Two-sided bounds on the three lowest D levels of charges −2, −1, +6 with masses 1, 4, ∞

Particles 1, 2 and 3 have charges −2, −1, +6 and masses 1, 4, ∞, and move in continuous space. With ħ = 1,
H = p₁²/2 + p₂²/8 − 12/r₁ − 6/r₂ + 2/r₁₂,
where r₁ and r₂ are measured from particle 3.
The D sector has L = 2 and even parity. Its continuum starts at E∞ = −72, the 1s energy of the pair (1, 3). The pair (2, 3) has the same energy. Enclose its lowest levels E₁ ≤ E₂ ≤ E₃, relative to the binding energies Bₖ = E∞ − Eₖ.

Bounds and the final ranges are rounded outwards (lower ends down, upper ends up). Gaps, shortfalls and percentages come from the printed numbers, unless stated otherwise.

Dropping the repulsion. Removing the positive term 2/r₁₂ lowers every level and leaves the hydrogenic energies −72/n₁² − 72/n₂², of which those with both particles above 1s lie in the continuum. So E₁ ≥ −80.000 (1s3d), E₂ ≥ −80.000 (3d1s), E₃ ≥ −76.500 (1s4d) and E₄ ≥ −76.500 (4d1s). Particle 1's orbital is named first. The radial functions begin 1s ∝ exp(−12r₁), 3d ∝ r₁² exp(−4r₁), 4d ∝ r₁²(1 − r₁) exp(−3r₁), 3d ∝ r₂² exp(−8r₂), 1s ∝ exp(−24r₂) and 4d ∝ r₂²(1 − 2r₂) exp(−6r₂).

Bazley's projection. Part of the repulsion can be put back: summed over the lowest j of these states, Cauchy–Schwarz gives 1/r₁₂ ≥ Σ |m⟩(D⁻¹)ₘₙ⟨n| with Dₘₙ = ⟨m|r₁₂|n⟩. For 1s3d, 3d1s, 1s4d and 4d1s,
D ≈ [0.456, −4.67e-5, −0.137, −3.37e-5; −4.67e-5, 0.877, −3.18e-5, −0.281; −0.137, −3.18e-5, 0.885, −2.30e-5; −3.37e-5, −0.281, −2.30e-5, 1.75],
2D⁻¹ ≈ [4.60, 3.19e-4, 0.712, 1.49e-4; 3.19e-4, 2.40, 1.46e-4, 0.386; 0.712, 1.46e-4, 2.37, 6.83e-5; 1.49e-4, 0.386, 6.83e-5, 1.20],
whose diagonal keeps 87%, 90%, 80% and 80% of their mean repulsions 5.27, 2.67, 2.97 and 1.50. Adding such a matrix, unrounded, to the j energies and diagonalizing gives the bounds below, for some of the j tried. States left out keep their energies, and are named in brackets where they set a bound.
j | up to | E₁ ≥ | E₂ ≥ | E₃ ≥ | E₄ ≥
1 | 1s3d | −80.000 (3d1s) | −76.500 (1s4d) | −76.500 (4d1s) | −75.613
2 | 3d1s | −77.721 | −76.500 (1s4d) | −76.500 (4d1s) | −75.613
3 | 1s4d | −77.721 | −76.500 (4d1s) | −75.718 | −74.880 (1s5d)
4 | 4d1s | −77.660 | −75.718 | −75.233 | −74.880 (1s5d)
5 | 1s5d | −77.660 | −75.716 | −75.233 | −74.880 (5d1s)
6 | 5d1s | −77.643 | −75.716 | −75.203 | −74.070
18 | 11d1s | −77.624 | −75.712 | −75.179 | −74.069

Temple and Lehmann. Take the bound on E₄, rounded down, as ρ = −74.07. No level lies between E₃ and ρ, so (H − E₃)(H + 74.07) ≥ 0. Any ψ with ⟨H⟩ < −74.07 and variance σ² then gives E₃ ≥ ⟨H⟩ − σ²/(−74.07 − ⟨H⟩). Temple's bound uses the third Rayleigh–Ritz function, and Lehmann's the function that maximizes the right-hand side, among
ψ = [w₂²P(Ω) + w₁w₂P(Ω − 2) + w₁²P(Ω − 4)] exp(−12r₁ − 4.2r₂) + [w₁²P(Ω − 1) + w₁w₂P(Ω − 2)] exp(−2.6r₁ − 24r₂) + [w₂²P(Ω − 2) + w₁w₂P(Ω − 3)] exp(−9.2r₁ − 9.2r₂),
where wⱼ = xⱼ + iyⱼ, and each P(n) is any polynomial of degree n in r₁, r₂, r₁₂ (absent for n < 0). For φ = w₂² exp(−12r₁ − 4.2r₂), with θᵢ the angle at particle i,
Hφ/φ ≈ −74.205 − 2.85/r₂ + 2/r₁₂,
[H, r₁₂]φ/φ ≈ −1.75/r₁₂ + 12 cos θ₁ + 1.05 cos θ₂ + 0.5w₁/(w₂r₁₂),
so a factor 1 + 1.6r₁₂ cancels φ's pole at r₁₂ = 0. The table gives the Ritz upper bound, that function's variance, the two lower bounds, and the gap from Lehmann to Ritz.
Ω | terms | Ritz | σ² | Temple | Lehmann | gap/B₃ | seconds
1 | 5 | −73.9 | 0.700 | – | – | – | 0.01
2 | 17 | −75.116 | 0.0502 | −75.164 | −75.163 | 0.015 | 0.04
3 | 43 | −75.125 | 0.0129 | −75.138 | −75.137 | 0.0038 | 0.1
4 | 90 | −75.1252 | 0.00648 | −75.1314 | −75.1310 | 0.0019 | 0.4
5 | 165 | −75.1252 | 0.00291 | −75.1280 | −75.1278 | 8.3e-4 | 2
6 | 275 | −75.12524 | 0.00126 | −75.1265 | −75.1264 | 3.7e-4 | 5
Up to Ω = 1 the Ritz value exceeds −74.07, so no lower bound is given. Interval arithmetic certifies −75.1264 ≤ E₃ ≤ −75.12524, and the upper bound gives the scale B₃ ≈ 3.125.

A certificate of 10 terms:
ψ = (1) w₁w₂ exp(−12r₁ − 4.2r₂) + (820 − 600r₁ + 19r₁₂ − 73r₁² − 11r₁r₁₂) w₁² exp(−2.6r₁ − 24r₂) + (−6.6 − 24r₂ + 6.7r₁₂) w₁w₂ exp(−2.6r₁ − 24r₂) + (−11) w₁w₂ exp(−9.2r₁ − 9.2r₂)
has ⟨H⟩ ≈ −75.1251 and σ² ≈ 0.0135. Subtracting 0.0135/1.0551 gives E₃ ≥ −75.138, which is 0.0041 B₃ short of the upper bound. Refitting without each term in turn, with unrounded coefficients, multiplies the shortfall by 1.0, 32, 8.3, 1.2, 1.9, 1.1, 1.1, 1.0, 1.1, 1.1.

Lehmann's bound on E₃ at Ω = 4, with other proved values of ρ, each rounded down, and its shortfall from the upper bound −75.12524:
level that ρ bounds, and how | ρ | E₃ ≥ | shortfall/B₃
E₄, Bazley, j = 3 | −74.88 | −75.1503 | 0.0080
E₄, as above | −74.07 | −75.1310 | 0.0018

Level 2. The lower bound on E₃, rounded down, now serves as ρ = −75.127, with
ψ = [w₂²P(Ω) + w₁w₂P(Ω − 2) + w₁²P(Ω − 4)] exp(−12r₁ − 6.8r₂) + [w₁²P(Ω − 1) + w₁w₂P(Ω − 2)] exp(−4.2r₁ − 24r₂) + [w₂²P(Ω − 2) + w₁w₂P(Ω − 3)] exp(−12r₁ − 12r₂). Its first term has Hφ/φ ≈ −77.78 − 0.9/r₂ + 2/r₁₂.
Ω | terms | Ritz | σ² | Temple | Lehmann | gap/B₂ | seconds
1 | 5 | −75.55 | 0.815 | −77.5 | −77.4 | 0.52 | 0.01
2 | 17 | −75.574 | 0.275 | −76.19 | −76.06 | 0.14 | 0.06
3 | 43 | −75.576 | 0.0678 | −75.73 | −75.70 | 0.035 | 0.1
4 | 90 | −75.5764 | 0.0102 | −75.600 | −75.593 | 0.0046 | 0.4
5 | 165 | −75.57646 | 0.00129 | −75.5794 | −75.5783 | 5.1e-4 | 1
6 | 275 | −75.57646 | 1.94e-4 | −75.57690 | −75.57669 | 6.4e-5 | 4
So −75.57669 ≤ E₂ ≤ −75.57646, and the upper bound gives the scale B₂ ≈ 3.576.

A certificate of 9 terms:
ψ = (r₂ − 0.72r₂² − 0.44r₁r₂ + 0.42r₁r₁₂ + 0.68r₂³ + 0.24r₁r₂² − 0.22r₁r₁₂²) w₂² exp(−12r₁ − 6.8r₂) + (0.21 + 0.23r₁₂) w₂² exp(−12r₁ − 12r₂)
has ⟨H⟩ ≈ −75.571 and σ² ≈ 0.150. Subtracting 0.150/0.444 gives E₂ ≥ −75.91, which is 0.093 B₂ short of the upper bound. Refitted without each term in turn, the shortfall grows by factors of 6.3, 1.3, 2.0, 2.0, 1.3, 1.4, 1.4, 3.5, 2.3. With so few terms the bound is still weaker than Bazley's −75.712.

What mattered for E₂. With the space at Ω = 4 restricted in one way at a time, the unrounded bounds lie this far from the unrounded Ritz value at Ω = 6, in units of B₂:
restriction | terms | Ritz above | Lehmann below
full space | 90 | 4.5e-6 | 0.0044
without exp(−4.2r₁ − 24r₂) | 60 | 0.44 | – (Ritz above ρ)
without exp(−12r₁ − 12r₂) | 76 | 2.6e-5 | 0.016
no r₁₂ in P | 47 | 0.0018 | 0.43
even powers of r₁₂ in P | 60 | 3.5e-4 | 0.21
P linear in r₁₂ | 73 | 5.4e-5 | 0.035
P quadratic in r₁₂ | 85 | 5.9e-6 | 0.0059
only the factor w₂² | 45 | 0.44 | – (Ritz above ρ)
exact cusps for each factor and exponential | 60 | 3.3e-5 | 0.019

Level 1. The lower bound on E₂, rounded down, now serves as ρ = −75.58, with
ψ = [w₂²P(Ω) + w₁w₂P(Ω − 2) + w₁²P(Ω − 4)] exp(−12r₁ − 6.9r₂) + [w₁²P(Ω − 1) + w₁w₂P(Ω − 2)] exp(−4.3r₁ − 24r₂) + [w₂²P(Ω − 2) + w₁w₂P(Ω − 3)] exp(−12r₁ − 12r₂). Its first term has Hφ/φ ≈ −77.951 − 0.825/r₂ + 2/r₁₂.
Ω | terms | Ritz | σ² | Temple | Lehmann | gap/B₁ | seconds
0 | 1 | −75.2 | 4.15 | – | – | – | 0.02
1 | 5 | −77.08 | 3.57 | −79.5 | −79.5 | 0.44 | 0.02
2 | 17 | −77.520 | 0.410 | −77.74 | −77.619 | 0.018 | 0.07
3 | 43 | −77.5538 | 0.0427 | −77.576 | −77.5617 | 0.0014 | 0.2
4 | 90 | −77.55598 | 0.00423 | −77.5582 | −77.5570 | 1.8e-4 | 0.5
5 | 165 | −77.556087 | 5.28e-4 | −77.55636 | −77.55627 | 3.3e-5 | 2
6 | 275 | −77.5560924 | 1.24e-4 | −77.556156 | −77.556139 | 8.4e-6 | 5
Up to Ω = 0 the Ritz value exceeds −75.58, so no lower bound is given. So −77.556139 ≤ E₁ ≤ −77.5560924, and the upper bound gives the scale B₁ ≈ 5.556.

A certificate of 8 terms:
ψ = (1 + 0.62r₁ + 0.16r₁₂ − 0.71r₁r₂ + 0.88r₁² + 0.71r₂r₁₂ − 0.14r₁r₁₂) w₁² exp(−4.3r₁ − 24r₂) + (−0.0089) w₁w₂ exp(−4.3r₁ − 24r₂)
has ⟨H⟩ ≈ −77.54995 and σ² ≈ 0.0286. Subtracting 0.0286/1.96995 gives E₁ ≥ −77.5645, which is 0.0015 B₁ short of the upper bound. Refitted without each term in turn, the shortfall grows by factors of 94, 3.2, 1.4, 1.4, 6.0, 1.4, 1.3, 1.0.

Uncertified moments of three trial functions for E₁, where a cusp is the mean logarithmic slope of ψ at contact:
function | Ritz, Ω = 2 | Lehmann, Ω = 2 | Ritz, Ω = 6
⟨r₁⟩ | 0.9875 | 0.9440 | 1.050
⟨r₂⟩ | 0.06250 | 0.06597 | 0.06250
⟨r₁₂⟩ | 0.9897 | 0.9495 | 1.052
⟨1/r₁₂⟩ | 1.156 | 1.216 | 1.111
cusp in r₁ (Kato's value: −12) | −12.30 | −12.00 | −12.00

Bazley's slack. At j = 18, with an eigenvector of about 0.981 3d1s − 0.19 4d1s − 0.046 5d1s − 0.022 6d1s + …, the bound E₁ ≥ −77.624 falls short of the best upper bound by 0.012 B₁. By the unrounded bounds, adding the single state 2p2p recovers 1.5% of the shortfall, 2p3p 0.18%, 3p2p 0.68% and 3d2s 0.024%. Adding 2s3d or 3s3d recovers under 0.001%. These gains needn't add, and these states together recover 2.1%.

What follows. Far out, particle 2 feels −4/r and has reduced mass 4, so B = 32/ν² defines an effective quantum number ν. Particle 1 doesn't stay in its 1s orbital, of mean radius 0.125, in E₁ (⟨r₁⟩ ≈ 1.05) and E₃ (⟨r₁⟩ ≈ 2.10), so ν isn't given there. The last 3 columns show how far each lower bound falls short of the best upper one, divided by that level's scale.
k | Bₖ | ν | no repulsion | Bazley | Lehmann
1 | 5.5560924 to 5.5561390 | – | 0.44 | 0.012 | 8.4e-6
2 | 3.57646 to 3.57669 | 2.9911 to 2.9913 | 1.2 | 0.038 | 6.4e-5
3 | 3.12524 to 3.12640 | – | 0.44 | 0.017 | 3.7e-4